Weighted clusters for the spin-1/2 Heisenberg model on the simplex-decorated martini lattice, J = (1, 1, 1, 1, 1)

Spins 1/2 sit on the infinite martini lattice with every site replaced by a fully connected group of sites, one for each of its bonds. Its 2D cell has twelve sites (A1 to A3, B1 to B6, C1 to C3), and C2(0,−1) is C2 shifted by (0,−1) cells. Each cell's 18 bonds form five symmetry classes:
class 1, J₁ = 1: A1–B1, A1–B3, A2–B2, A2–B4, A3–B5, A3–B6 (making three-site paths)
class 2, J₂ = 1: B1–B3, B2–B4, B5–B6 (making dimers)
class 3, J₃ = 1: C1–C2, C1–C3, C2–C3 (making triangles)
class 4, J₄ = 1: B1–B2, B3–B5, B4–B6 (making dimers)
class 5, J₅ = 1: A1–C2(0,−1), A2–C1, A3–C3(−1,0) (making dimers)
H = Σ J Sᵢ·Sⱼ counts each bond once, with ħ = 1. Bound the ground-state energy per site, e.

Bounds are rounded outwards (lower ones down, upper ones up). Unless stated otherwise, gaps and percentages come from the printed numbers.

Let c₁, c₂, c₃, c₄, c₅ be the means of ⟨S·S⟩ over each class. Then e = 0.5 c₁ + 0.25 c₂ + 0.25 c₃ + 0.25 c₄ + 0.25 c₅. Adding angular momenta shows 2c₁ + c₅ ≥ −5/4 on a three-arm star (A1, B1, B3, C2(0,−1)), c₁ + c₂ + c₄ ≥ −5/4 on a three-arm star (B1, A1, B2, B3) and 2c₃ + c₅ ≥ −5/4 on a three-arm star (C1, A2, C2, C3). Multiplying by 0.125, 0.25 and 0.125 and summing gives e ≥ −0.6250.

Any state bounds e from above. These repeat a unit along the given cell vectors, perhaps with commuting or disjoint gates on top, so that interval arithmetic can evaluate them on the infinite lattice.
optimized unit | repeated by | e ≤
twelve unentangled spins | (1,0) (0,1) | −0.25 + 10⁻⁶
twelve spins with 18 commuting gates exp(−iθSᶻSᶻ), one a bond, in local axes | (1,0) (0,1) | −0.4007
one 12-site cluster | (1,0) (0,1) | −0.4206
one 12-site cluster joined by two 4-site gates | (1,0) (0,1) | −0.4514

For Anderson's cluster bound, spread one cell's total couplings, 6 for c₁, 3 for c₂, 3 for c₃, 3 for c₄ and 3 for c₅, over the matching terms in a cluster, to make an operator W. Averaged over its symmetry copies, ⟨W⟩ = 12e in the ground state, so e ≥ λ/12 for its lowest eigenvalue λ. The weights can be tuned, and other terms added with weights that cancel over equivalent places, since neither changes that average. These are four of 34 clusters tried with tuned weights, each the best trade-off of bound and simplicity in its size range, except IV, picked as a weaker contrast:
I, A1 with its three neighbours and four further sites: A1, C2(0,−1), B1, B3, C1(0,−1), C3(0,−1), B2, B5
II, B1 with its three neighbours and six further sites: B1, B3, A1, B2, B4, A2, B5, C2(0,−1), C3(0,−1), C1(0,−1)
III, B1 with its three neighbours and nine further sites: B1, B3, A1, B2, B4, A2, B5, C2(0,−1), B6, A3, C3(0,−1), C1(0,−1), A3(1,−1)
IV, a class-3 bond with its three neighbours and eight further sites: C1, C2, C3, A2, A1(0,1), B4, B3(0,1), B2, B1(0,1), B1, B2(0,1), B3, B4(0,1)

The table has certified lower bounds on e, with the number of free weights in brackets. The gap is from a row's best bound to the best trial state's energy, relative to that energy's magnitude, 0.4514.
cluster | sites | bonds by class | equal weights | tuned weights | added pair terms | added four-site terms | gap | seconds
I | 8 | 2+1+3+2+1 | −0.5249 | −0.4881 (1) | none free | none free | 8.1% | 0.2
II | 10 | 4+2+3+2+1 | −0.5569 | −0.4766 (7) | −0.4759 (22) | not run | 5.4% | 0.2
III | 13 | 6+3+3+3+2 | −0.4991 | −0.4732 (12) | −0.4716 (46) | not run | 4.5% | 4
IV | 13 | 4+4+3+2+2 | −0.5205 | −0.4897 (3) | −0.4872 (8) | not run | 7.9% | 1
On III, tuned weights close 54% of the gap from −0.4991 and added pair terms 3.4%. The 10 sites of II beat the 13 of IV by 0.0113.

Number the sites of III from 1 to 13. Each row's terms share its weight evenly.
for | terms | equal weight | mean in a ground state of that W | tuned weight
c₁ | 1–3 | 1 | −0.106 | 2.23
c₁ | 2–3 | 1 | −0.106 | 2.23
c₁ | 4–6 | 1 | −0.267 | 0.55
c₁ | 5–6 | 1 | −0.430 | 0.22
c₁ | 7–10 | 1 | −0.267 | 0.55
c₁ | 9–10 | 1 | −0.430 | 0.22
c₂ | 1–2 | 1 | −0.285 | 1.85
c₂ | 4–5 | 1 | 0.014 | 0.57
c₂ | 7–9 | 1 | 0.014 | 0.58
c₃ | 8–11 | 1 | −0.052 | 1.34
c₃ | 8–12 | 1 | −0.253 | 1.15
c₃ | 11–12 | 1 | −0.202 | 0.51
c₄ | 1–4 | 1 | −0.575 | 1.47
c₄ | 2–7 | 1 | −0.575 | 1.47
c₄ | 5–9 | 1 | −0.494 | 0.06
c₅ | 3–8 | 1.5 | −0.632 | 2.81
c₅ | 11–13 | 1.5 | −0.684 | 0.19
Equal weights let c₁ be −0.430 on 9–10 but −0.106 on the equivalent 2–3. Tuning gives these two terms the weights 0.22 and 2.2, and both means become −0.175 in a mixture of the tuned W's lowest states. For total Sᶻ = 1/2, 3/2, 5/2, 7/2, 9/2, W's lowest levels are −5.6790, −5.6227, −5.4405, −4.9966, −3.2840, and no other sector goes below the least of them. With these rounded weights, interval Cholesky factorization proves W ≥ −5.6791, so e ≥ −0.4733. The table's −0.4732 comes from a separate certificate, with the weights tuned to seven decimals.

That optimum still tells apart operators that the lattice makes equivalent. Added terms equalize the sets (a), (b) and (c) in turn, each the best of up to four tried, using four of the 34 further free weights.
set | added terms | mean just before its turn | weight
(a) | S·S on 6–12 | −0.195 | −0.052
(a) | S·S on 10–11 | −0.030 | 0.052
(b) | S·S on 3–6 | −0.041 | 0.028
(b) | S·S on 3–10 | −0.083 | 0.025
(b) | S·S on 6–10 | −0.259 | −0.053
(c) | S·S on 6–11 | −0.140 | 0.051
(c) | S·S on 10–12 | −0.370 | −0.051
The 17 earlier weights are now 2.104, 2.101, 0.592, 0.306, 0.591, 0.306, 1.721, 0.64, 0.639, 1.299, 1.14, 0.561, 1.374, 1.369, 0.257, 2.689, 0.311. With this rounding, W ≥ −5.6618, so e ≥ −0.4719, a gain of 0.0014. With unrounded weights, the three steps bring 13%, 52% and 35% of the gain. The table's −0.4716 comes from a separate certificate, with all 46 free weights tuned to seven decimals.

The best lower bound is the table's entry for III with added pair terms, whose certificate isn't printed. So −0.4716 ≤ e ≤ −0.4514, which is 0.2014 to 0.2216 below the unentangled state's −0.25. Diagonalizing 12 sites with periods (1,0) (0,1) gives an uncertified −0.4751, which the lower bound rules out for the infinite lattice.
uncertified mean | optimum of cluster III | best trial state | difference × coefficient in e
c₁ | −0.1751 | −0.1296 | 0.0228
c₂ | −0.1917 | −0.2476 | −0.0140
c₃ | −0.1782 | −0.0943 | 0.0210
c₄ | −0.5742 | −0.5729 | 0.0003
c₅ | −0.5919 | −0.6317 | −0.0100
The last column adds up to 0.0201, which differs from cluster III's gap of 0.0202 owing to rounding.

Retuning cluster III, without added terms, at other values of J₂ gives these bounds, beside some of its uncertified means:
J₂ | e ≥ | c₂
0.25 | −0.4676 | 0.06
0.5 | −0.4650 | 0.02
0.75 | −0.4659 | −0.05
1.25 | −0.4916 | −0.40
1.5 | −0.5219 | −0.56
2 | −0.6017 | −0.69
Used as a trial state at another J₂, the original ground state has energy e + (0.25 c₂)(J₂ − 1), which can't be below that row's bound. Since e ≤ −0.4514, J₂ = 1.5 gives c₂ ≥ (−0.5219 + 0.4514)/0.125 ≥ −0.564 and J₂ = 0.25 gives c₂ ≤ (−0.4676 + 0.4514)/(−0.1875) ≤ 0.087.